Weighted cluster bounds for the extended Hubbard model on the stacked Lieb lattice at n = 7/9

Spin-½ electrons move on an infinite three-dimensional lattice with sites A, B and C in each cell. Each cell's bonds, with the far end's cell offset in brackets, are of three types:
  α: A–B, A–C, B–A(1,0,0), C–A(0,1,0), with t = 1, V = 2
  β (between layers): A–A(0,0,1), with t = 0.5, V = 1
  γ (between layers): B–B(0,0,1), C–C(0,0,1), with t = 0.5, V = 1
Coordination numbers are 6 for A, and 4 for B and C.

  H = Σ_bonds [−t T_ij + V n_i n_j] + Σ_sites U d_i,

with T_ij = Σ_σ (c†_iσ c_jσ + h.c.), n_i = n_i↑ + n_i↓ and d_i = n_i↑ n_i↓. Here U = 16. There are n = 7/9 electrons per site, or 7/3 per cell, and e is the ground-state energy per site. How well do clusters of 2 to 8 sites bound e from below?

Bounds are rounded outwards (lower ones down, upper ones up), and levels are rounded down unless marked “about”. Unless stated otherwise, gaps and percentages come from the printed numbers.

Single bonds. Sharing each site's terms equally among its bonds writes H − μ Σ n_i, with μ = 7.6, as a sum of two-site operators h.
  α, 4 per cell (1 = A, 2 = B): h = −T_12 + 2 n_1 n_2 + (8/3) d_1 + 4 d_2 − (19/15) n_1 − 1.9 n_2. With N = 0 to 4 electrons the lowest levels are 0, −2.6323, −2.6084, 31/12 − 0.05√449 ≥ 1.5238 and 25/3.
  β, 1 per cell (1 = A, 2 = A): h = −0.5 T_12 + n_1 n_2 + (8/3)(d_1 + d_2) − (19/15)(n_1 + n_2). The levels are 0, −53/30, −0.7 − (1/6)√61 ≥ −2.0018, 11/30 and 64/15.
  γ, 2 per cell (1 = B, 2 = B): h = −0.5 T_12 + n_1 n_2 + 4(d_1 + d_2) − 1.9(n_1 + n_2). The levels are 0, −2.4, −1.3 − 0.5√13 ≥ −3.1028, −0.2 and 4.4.
A cell has ⟨Σ n_i⟩ = 7/3, so e ≥ [4 × (−2.6323) − 2.0018 + 2 × (−3.1028) + 7.6 × 7/3]/3 ≥ −0.3345.

Upper bounds come from trial states. Uncorrelated sites, filled at random so as to minimize just the on-site terms, have energy 539/243. A Hartree–Fock state (local spins up to 0.48, a net spin of 0.02 per site) gives e ≤ 1.2734. Separate rods holding 5/7 of the bonds, in matrix-product states of bond dimension 120, give e ≤ 1.2635. A gap is the distance from a lower bound to 1.2635, relative to the energy 539/243 − 1.2635 ≈ 0.9546 gained over the uncorrelated sites.

Anderson's clusters. Averaging a ground state over the lattice's symmetries keeps its energy and gives equivalent terms equal means. The equivalent sites are B ~ C. So if a cluster operator h has the same total coefficient, for each type of term, as one cell of H − μ Σ n_i, then 3e − (7/3)μ = ⟨h⟩, which is at least the lowest level λ of h over all sectors of particle number and Sᶻ. Each bound has its own best μ, and a cluster's means refer to a mixture of the lowest states of h with the right density. Several clusters (I, II, …) may share h, and then their λ add. In equal sharing, each of them counts once for every symmetric copy that it has per cell. The table gives the lower bound on e when each total is shared equally, and when the shares are optimized. Sites are named by position, so B100 is site B of cell (1,0,0).
row | sites | shape | bonds | largest sector | equal weights | optimized | gap | seconds
(a) | A000 B000 A001; A000 B000 B001 | path; path | 1α 1β; 1α 1γ | 9 | −0.2653 | 0.2365 | 108% | 0.1
(b) | A000 B000 A001 B001 | 4-ring | 2α 1β 1γ | 36 | 0.4703 | 0.4703 | 83% | <0.1
(c) | A000 B000 C000 A001 B001 | 4-ring, one dangling site | 3α 1β 1γ | 100 | 0.4228 | 0.6956 | 59% | 0.2
(d) | A000 B000 A001 B001 B002 | 4-ring, one dangling site | 2α 1β 2γ | 100 | 0.1117 | 0.4825 | 82% | 0.3
(e) | A000 B000 C000 A001 B001 C001 | two 4-rings | 4α 1β 2γ | 400 | 0.7889 | 0.7889 | 50% | 0.2
(f) | A000 B000 A001 B001 B002 A101 | 4-ring, two dangling sites | 3α 1β 2γ | 400 | 0.1781 | 0.7468 | 54% | 1
(g) | B010 B011 C100 C101 A110 B110 A111 | two 4-rings, one dangling site | 5α 1β 2γ | 1225 | 0.7292 | 0.8494 | 43% | 1
(h) | A000 B000 A001 B001 B002 A100 A101 | two 4-rings, one dangling site | 4α 2β 2γ | 1225 | 0.4156 | 0.8122 | 47% | 2
(i) | B010 B011 C100 C101 A110 B110 A111 B111 | three 4-rings | 6α 1β 3γ | 4900 | 0.9011 | 0.9011 | 38% | 2
(j) | B000 A001 B001 A002 B002 B003 A101 A102 | two 4-rings, two dangling sites | 4α 2β 3γ | 4900 | 0.0820 | 0.8145 | 47% | 4
With equal weights (c), (d), (f), (g), (h) and (j) each lose to some smaller cluster.

Number the sites as listed, from 1. Row (a) has bonds α 12, β 13 in I and α 12, γ 23 in II. Its optimized weights, at μ = 8.69, round to
  h on I = −0.77 T_12 − 0.5 T_13 + 5 d_1 + 0.81 d_3 + 4.03 d_2 + 1.98 n_1 n_2 + n_1 n_3 − 2.64 n_1 − 0.94 n_3 − 2.56 n_2.
  h on II = −3.23 T_12 − T_23 + 10.19 d_1 + 25.39 d_2 + 2.58 d_3 + 6.02 n_1 n_2 + 2 n_2 n_3 − 5.11 n_1 − 11.88 n_2 − 2.94 n_3.
With 0, 1, 2, … electrons the lowest levels are about 0.00, −3.43, −4.460, −4.459, −3.52, 0.93, 9.48 on I; 0.00, −13.26, −15.108, −15.106, −13.47, 0.01, 30.38 on II. The proved minima give e ≥ [−4.4601 − 15.1081 + 8.69 × 7/3]/3 ≥ 0.2361. A separate certificate, not shown, has less rounded coefficients, and its own minima over all particle numbers give 0.2365.

Row (c) has bonds α 12 13 45, β 14, γ 25. Its optimized weights, at μ = 8.34, round to
  h = −1.78 T_12 − 1.75 T_13 − 0.47 T_45 − 0.5 T_14 − T_25 + 13.1 d_1 + 2.9 d_4 + 16.01 d_2 + 8.63 d_3 + 7.36 d_5 + 4.69 n_1 n_2 + 1.5 n_1 n_3 + 1.81 n_4 n_5 + n_1 n_4 + 2 n_2 n_5 − 6.28 n_1 − 2.06 n_4 − 9.23 n_2 − 3.13 n_3 − 4.32 n_5.
The levels are about 0.00, −10.29, −14.81, −17.374, −17.377, −16.47, −12.88, −5.43, 3.50, 19.25, 41.96. The proved minimum gives e ≥ [−17.3773 + 8.34 × 7/3]/3 ≥ 0.6942. A separate certificate with less rounded coefficients gives 0.6956.

Row (f) has bonds α 12 34 46, β 13, γ 24 45. Its optimized weights, at μ = 8.37, round to
  h = −0.3 T_12 − 1.91 T_34 − 1.79 T_46 − 0.5 T_13 − 0.84 T_24 − 0.16 T_45 + 2 d_1 + 8.12 d_3 + 5.88 d_6 + 1.75 d_2 + 30.08 d_4 + 0.17 d_5 + 0.12 n_1 n_2 + 4.2 n_3 n_4 + 3.68 n_4 n_6 + n_1 n_3 + 0.77 n_2 n_4 + 1.23 n_4 n_5 − 0.67 n_1 − 4.42 n_3 − 3.28 n_6 − 1.21 n_2 − 14.36 n_4 − 1.17 n_5.
The levels are about 0.00, −15.03, −16.80, −17.22, −17.291, −17.286, −17.21, −16.28, −14.78, −11.80, −5.58, 5.99, 41.78. The proved minimum gives e ≥ [−17.2912 + 8.37 × 7/3]/3 ≥ 0.7462. A separate certificate with less rounded coefficients gives 0.7468.

Row (g) has bonds α 15 27 35 47 56, β 57, γ 12 34. In its certificate, at μ = 8.64, h is the sum over rows of the coefficient times the average of the operators.
operators | equal share | mean at equal shares (uncertified) | optimized coefficient, rounded
T_ij on α bonds, total −4:
  T_15, T_35 | 2/5 | 0.54 | −2.08
  T_27, T_47 | 2/5 | 0.81 | −1.15
  T_56 | 1/5 | 0.46 | −0.77
d_i on A, total 16:
  d_5 | 1/2 | 0.005 | 10.45
  d_7 | 1/2 | 0.03 | 5.55
d_i on B and C, total 32:
  d_1, d_3 | 2/5 | 0.02 | 16.63
  d_2, d_4 | 2/5 | 0.03 | 12.12
  d_6 | 1/5 | 0.004 | 3.25
n_i n_j on α bonds, total 8:
  n_1 n_5, n_3 n_5 | 2/5 | 0.15 | 4.37
  n_2 n_7, n_4 n_7 | 2/5 | 0.63 | 3.08
  n_5 n_6 | 1/5 | 0.18 | 0.55
n_i on A, total −8.64:
  n_5 | 1/2 | 0.23 | −5.18
  n_7 | 1/2 | 0.80 | −3.46
n_i on B and C, total −17.28:
  n_1, n_3 | 2/5 | 0.93 | −9.17
  n_2, n_4 | 2/5 | 0.87 | −6.76
  n_6 | 1/5 | 0.96 | −1.35
The terms that leave no choice add −0.5 T_57 − (T_12 + T_34)/2 + n_5 n_7 + 2(n_1 n_2 + n_3 n_4)/2.
The levels are about 0.00, −6.56, −11.01, −14.28, −16.31, −17.612, −17.612, −16.91, −14.28, −9.46, −3.63, 3.72, 12.48, 22.68, 40.16. The proved minimum gives e ≥ [−17.6120 + 8.64 × 7/3]/3 ≥ 0.8493. A separate certificate with less rounded coefficients gives 0.8494. Equal weights let ⟨n_7⟩ exceed ⟨n_5⟩ by 0.57, and the optimum brings both to about 0.51.

Reweighting (g) gains 0.1202, or 22% of its gap at equal weights. By the unrounded bounds of separate runs, reweighting only n_i gives 87% of that gain, only n_i n_j gives 68%, only T_ij gives 25% and only d_i gives 19%. Reweighting all but n_i gives 95%, all but n_i n_j gives 99%, all but T_ij gives 96% and all but d_i gives 90%.

The gap 0.4141 of (g) splits among the terms of H by the difference of their uncertified means:
term | coefficient per site | mean in the bound | in the best trial state | part of the gap
T_ij on α bonds | −4/3 | 0.6762 | 0.3384 | 0.450
T_ij on β bonds | −1/6 | 0.3469 | 0.2475 | 0.017
T_ij on γ bonds | −1/3 | 0.5428 | 0.0299 | 0.171
d_i on A | 16/3 | 0.0155 | 0.0040 | −0.061
d_i on B and C | 32/3 | 0.0225 | 0.0077 | −0.158
n_i n_j on α bonds | 8/3 | 0.3994 | 0.3765 | −0.061
n_i n_j on β bonds | 1/3 | 0.1869 | 0.1342 | −0.018
n_i n_j on γ bonds | 2/3 | 0.8095 | 0.9198 | 0.074

Result: 0.9011 ≤ e ≤ 1.2635, a gap of 38%. The lower bound comes from row (i), by a separate certificate that is not shown. The best mean-field energy found, 1.2734, is too high by 0.0099 to 0.3723.